A one-dimensional cluster A₂BC with contact forces

The real line holds two bosons A of mass 1, one particle B of mass 2 and one particle C of mass 1. H = Σpᵢ²/2mᵢ + Σgᵢⱼδ(xᵢ − xⱼ) over six pairs (ħ = 1), where g(AA) = −3, g(AB) = −2, g(AC) = −2 and g(BC) = −1. Is A₂BC stable, and where is the bottom E of its spectrum?

Decimal bounds, including those on the margin of stability, are rounded outwards (lower ones down, upper ones up). Percentages come from the printed bounds.

A pair of reduced mass μ has the cusp exp(−κ|x|), with κ = −μg: κ(AA) = 3 × 1/2 = 3/2, κ(AB) = 2 × 2/3 = 4/3, κ(AC) = 2 × 1/2 = 1 and κ(BC) = 1 × 2/3 = 2/3. So A₂ is bound at −½ × 3/2 × 3 = −9/4, AB is bound at −½ × 4/3 × 2 = −4/3, AC is bound at −½ × 1 × 2 = −1 and BC is bound at −½ × 2/3 × 1 = −1/3.

Hall–Post: the internal kinetic energy is the sum of the pairs' relative ones with weights (mᵢ + mⱼ)/5, and each weight divides that pair's energy. That gives E ≥ −(9/4)/(2/5) − 2 × (4/3)/(3/5) − 2 × 1/(2/5) − (1/3)/(3/5) = −125/8 = −15.6250.

Barta: E is at least the least Hψ/ψ of any positive ψ. The product ψ of the six cusps cancels every δ, and decays in each gap at the rate a = Σκ of the pairs spanning it. With vᵢ = −∂ᵢ ln ψ/mᵢ, the six orderings up to reflection have
ordering | a | v | Hψ/ψ = −Σ½mv² | probability, rounded to sum to 1
AABC | 23/6, 14/3, 8/3 | −23/6, −5/6, 1, 8/3 | −529/72 − 25/72 − 1 − 32/9 = −49/4 | 0.1792
AACB | 23/6, 14/3, 10/3 | −23/6, −5/6, 4/3, 5/3 | −529/72 − 25/72 − 8/9 − 25/9 = −409/36 | 0.1433
ABAC | 23/6, 9/2, 8/3 | −23/6, −1/3, 11/6, 8/3 | −529/72 − 1/9 − 121/72 − 32/9 = −457/36 | 0.1858
ABCA | 23/6, 9/2, 23/6 | −23/6, −1/3, 2/3, 23/6 | −529/72 − 1/9 − 2/9 − 529/72 = −541/36 | 0.1293
ACAB | 23/6, 9/2, 10/3 | −23/6, −2/3, 7/6, 5/3 | −529/72 − 2/9 − 49/72 − 25/9 = −397/36 | 0.1487
BAAC | 10/3, 9/2, 8/3 | −5/3, −7/6, 11/6, 8/3 | −25/9 − 49/72 − 121/72 − 32/9 = −313/36 | 0.2137
The least value, in ABCA, proves E ≥ −541/36 ≥ −15.0278. The probabilities go as 1/Πa, and averaging with their unrounded values gives E ≤ −151049/12996 ≤ −11.6227.

The v need not be a gradient. Squaring ∂ᵢ + mᵢvᵢ proves E ≥ −max Σ½mv² whenever the separation speeds of two neighbours, before and after their exchange, add up to at least −2g: 6 for AA, 4 for AB, 4 for AC and 2 for BC. The optimum rounds to this, with v reversed and negated in mirror images.
ordering | v | Σ½mv²
AABC | −3.79, −0.79, 1.03, 2.53 | 11.75545
AACB | −3.88, −0.88, 1.25, 1.75 | 11.75815
ABAC | −3.49, −0.52, 1.66, 2.85 | 11.7995
ABCA | −3.32, −0.37, 0.63, 3.44 | 11.76335
ACAB | −3.78, −0.98, 0.89, 1.94 | 11.78405
BAAC | −2.06, −1.03, 1.97, 3.17 | 11.73895
In ABAC, for instance, AB has 2.97 + 1.03 = 4 with BAAC, BA has 2.18 + 1.82 = 4 with AABC and AC has 1.19 + 2.81 = 4 with ABCA. Hence E ≥ −11.7995.

For an upper bound, let the rate in a gap depend freely on the two groups that it separates: a = 3.7 for A–ABC, 3.7 for B–A₂C, 2.8 for C–A₂B, 4.7 for A₂–BC and 4.6 for AB–AC.
ordering | probability, rounded to sum to 1 | v | Σ½mv² | contacts Σga
AABC | 0.1870 | −3.7, −1, 0.95, 2.8 | 12.17 | −11.1 − 9.4 − 2.8 = −23.3
AACB | 0.1416 | −3.7, −1, 1, 1.85 | 11.27 | −11.1 − 9.4 − 3.7 = −24.2
ABAC | 0.1911 | −3.7, −0.45, 1.8, 2.8 | 12.59 | −7.4 − 9.2 − 5.6 = −22.2
ABCA | 0.1446 | −3.7, −0.45, 0.9, 3.7 | 14.30 | −7.4 − 4.6 − 7.4 = −19.4
ACAB | 0.1446 | −3.7, −0.9, 0.9, 1.85 | 11.08 | −7.4 − 9.2 − 7.4 = −24
BAAC | 0.1911 | −1.85, −0.9, 1.8, 2.8 | 9.368 | −7.4 − 13.8 − 5.6 = −26.8
The unrounded entries give E ≤ −11.6875, and sums of 3, 8 and 24 such functions, with identical particles told apart and then symmetrized, give −11.7017, −11.7153 and −11.7198 (1.1 s).

Against E ≤ −11.7198, relative gaps are 33% for Hall–Post, 28% for Barta and 0.40% for the unrounded v, whose bound is −11.7671 (9 ms). Uncertified, the optimum's multipliers (and the trial state) give probability 0.197 (0.194) to ABAC, 0.194 (0.190) to AABC and 0.166 (0.181) to BAAC, the trial state's three likeliest orderings, while ⟨δ⟩ is 2.13 (2.11) for AA, 2.12 (2.11) for AB, 1.76 (1.74) for AC and 1.64 (1.68) for BC.

The same bound on the fragments gives thresholds of at least −6.5652 for C + A₂B, at least −5.5468 for B + A₂C, at least −3.4579 for A + ABC, −31/12 for A₂ + BC and −7/3 for AB + AC. So A₂BC is stable, by at least 5.1546, or about 44% of |E|.